6 to 104 fermions held together by a power-law potential

N identical fermions move in the three-dimensional continuum at zero total momentum, with H = Σpᵢ²/2m + Σv(rᵢⱼ) over all pairs and v(r) = r³. Units are ħ = m = 1. They have three spin states. Bound the bottom E of the spectrum when these hold 2 + 2 + 2, 4 + 4 + 4, 7 + 7 + 7 or 35 + 35 + 34 particles.

Bounds are rounded outwards (lower ones down, upper ones up), with each boson energy in the summary rounded up. Gaps come from the printed numbers.

Pairs. At zero total momentum H is the sum over pairs of ap² + v with a = 2/N (Hall–Post), so an even pair is above that operator's lowest even level, and an odd pair above its lowest odd one. Even pairs outnumber odd ones by at most Σ(column − row) over the Young diagram whose columns are the spin populations.
Stars. H is also half the sum, over each choice of a central particle, of the others moving independently around it in ap² + v with a = 1/(N − 1) (Lévy-Leblond). They must fill its levels by Pauli's rule. Let Fₙ be the sum of the lowest n states; labels such as 1p count the levels within a partial wave. A spin state with n particles then contributes [(N − n)Fₙ + nFₙ₋₁]/2.
Upper bounds come from determinants of oscillator orbitals, the lowest being exp(−r²/2s), filled in the order x, y, z, xx, xy, xz, yy, …. With Q quanta, their internal kinetic energy is (Q + (3/2)(N − 1))/2s, and their potential energy is a sum of Talmi integrals Iₖ, the means of v in the densities r²ᵏ exp(−r²/2s). As v is convex in r², any tangent α + λr² lies below it, and that solvable problem bounds E from the same side (envelope theory).

N = 2 + 2 + 2. At a = 1/3 the even and odd levels are at least 1.784 and 3.202. The diagram gives 3, so at least 6 of the 15 pairs are odd, and E ≥ 9 × 1.784 + 6 × 3.202 ≥ 35.26. At a = 1/5 the lowest states are at or above 1.313 (1s) and 2.357 (1p ×3), so E ≥ 6 F₂ + 3 F₁ = 6 × 3.670 + 3 × 1.313 ≥ 25.95. The determinant has Q = 3 and ⟨H⟩ = 5.25/s + (33/4)I₀ + (9/2)I₁ + (9/4)I₂. At s = 0.219, I₀, I₁, … ≈ 0.65418, 1.3084, 2.0934, so ⟨H⟩ ≈ 23.973 + 15.995 and E ≤ 39.97. The tangent at r = 0.995 has α ≈ −0.4925 and λ ≈ 1.492, so E ≥ 15α + 10.5√(12λ) ≥ 37.04.

N = 4 + 4 + 4. At a = 1/6 the even and odd levels are at least 1.177 and 2.113. The diagram gives −6, so at least 36 of the 66 pairs are odd, and E ≥ 30 × 1.177 + 36 × 2.113 ≥ 111.3. At a = 1/11 the lowest states are at or above 0.818 (1s) and 1.468 (1p ×3), so E ≥ 12 F₄ + 6 F₃ = 12 × 5.222 + 6 × 3.754 ≥ 85.1. The determinant has Q = 9 and ⟨H⟩ = 12.75/s + (93/4)I₀ + (63/2)I₁ + (45/4)I₂. At s = 0.164, I₀, I₁, … ≈ 0.4239, 0.8479, 1.357, so ⟨H⟩ ≈ 77.74 + 51.83 and E ≤ 129.6. The tangent at r = 0.903 has α ≈ −0.36816 and λ ≈ 1.3545, so E ≥ 66α + 25.5√(24λ) ≥ 121.0.

N = 7 + 7 + 7. At a = 2/21 the even and odd levels are at least 0.841 and 1.510. The diagram gives −42, so at least 126 of the 210 pairs are odd, and E ≥ 84 × 0.841 + 126 × 1.510 ≥ 260.9. At a = 1/20 the lowest states are at or above 0.571 (1s), 1.026 (1p ×3) and 1.516 (1d ×5), so E ≥ 21 F₇ + 10.5 F₆ = 21 × 8.197 + 10.5 × 6.681 ≥ 242.2. The determinant has Q = 27 and ⟨H⟩ = 28.5/s + (3387/64)I₀ + (1521/16)I₁ + (405/32)I₂ + (549/16)I₃ + (963/64)I₄. At s = 0.126, I₀, I₁, … ≈ 0.28549, 0.57097, 0.91356, 1.3051, 1.7401, so ⟨H⟩ ≈ 226.190 + 151.913 and E ≤ 378.2. The tangent at r = 0.876 has α ≈ −0.3361 and λ ≈ 1.314, so E ≥ 210α + 57√(42λ) ≥ 352.8.

N = 35 + 35 + 34. At a = 1/52 the even and odd levels are at least 0.3223 and 0.5783. The diagram gives −1648, so at least 3502 of the 5356 pairs are odd, and E ≥ 1854 × 0.3223 + 3502 × 0.5783 ≥ 2622. At a = 1/103 the lowest states are at or above 0.2138 (1s), 0.3838 (1p ×3), 0.5671 (1d ×5), 0.5902 (2s), 0.7607 (1f ×7), 0.7908 (2p ×3), 0.9630 (1g ×9), 0.9978 (2d ×5) and 1.0146 (3s), so E ≥ 69 F₃₅ + 70 F₃₄ + 17 F₃₃ = 69 × 27.1588 + 70 × 26.1442 + 17 × 25.1464 ≥ 4131. The determinant has Q = 311 and ⟨H⟩ ≈ 232.75/s + (1.720×10⁵) s^(3/2). At s = 0.0605, ⟨H⟩ ≈ 3847 + 2560 and E ≤ 6407. The tangent at r = 0.765 has α ≈ −0.22385 and λ ≈ 1.1475, so E ≥ 5356α + 465.5√(208λ) ≥ 5992.

Summary. The first bound puts every pair in the even level. The gap is between the best lower bound and the upper one, relative to the trial state's kinetic energy.
N | no Pauli rule | parity | stars | envelope | upper bound | gap
2 + 2 + 2 | 26.76 | 35.26 | 25.95 | 37.04 | 39.97 | 12% (envelope)
4 + 4 + 4 | 77.6 | 111.3 | 85.1 | 121.0 | 129.6 | 11% (envelope)
7 + 7 + 7 | 176.6 | 260.9 | 242.2 | 352.8 | 378.2 | 11% (envelope)
35 + 35 + 34 | 1726 | 2622 | 4131 | 5992 | 6407 | 11% (envelope)
Subtracting the energy of a Gaussian state of as many bosons proves that antisymmetry costs at least 37.04 − 26.87 = 10.17 for N = 6, 121.0 − 78.0 = 43.0 for N = 12, 352.8 − 177.4 = 175.4 for N = 21 and 5992 − 1733 = 4259 for N = 104.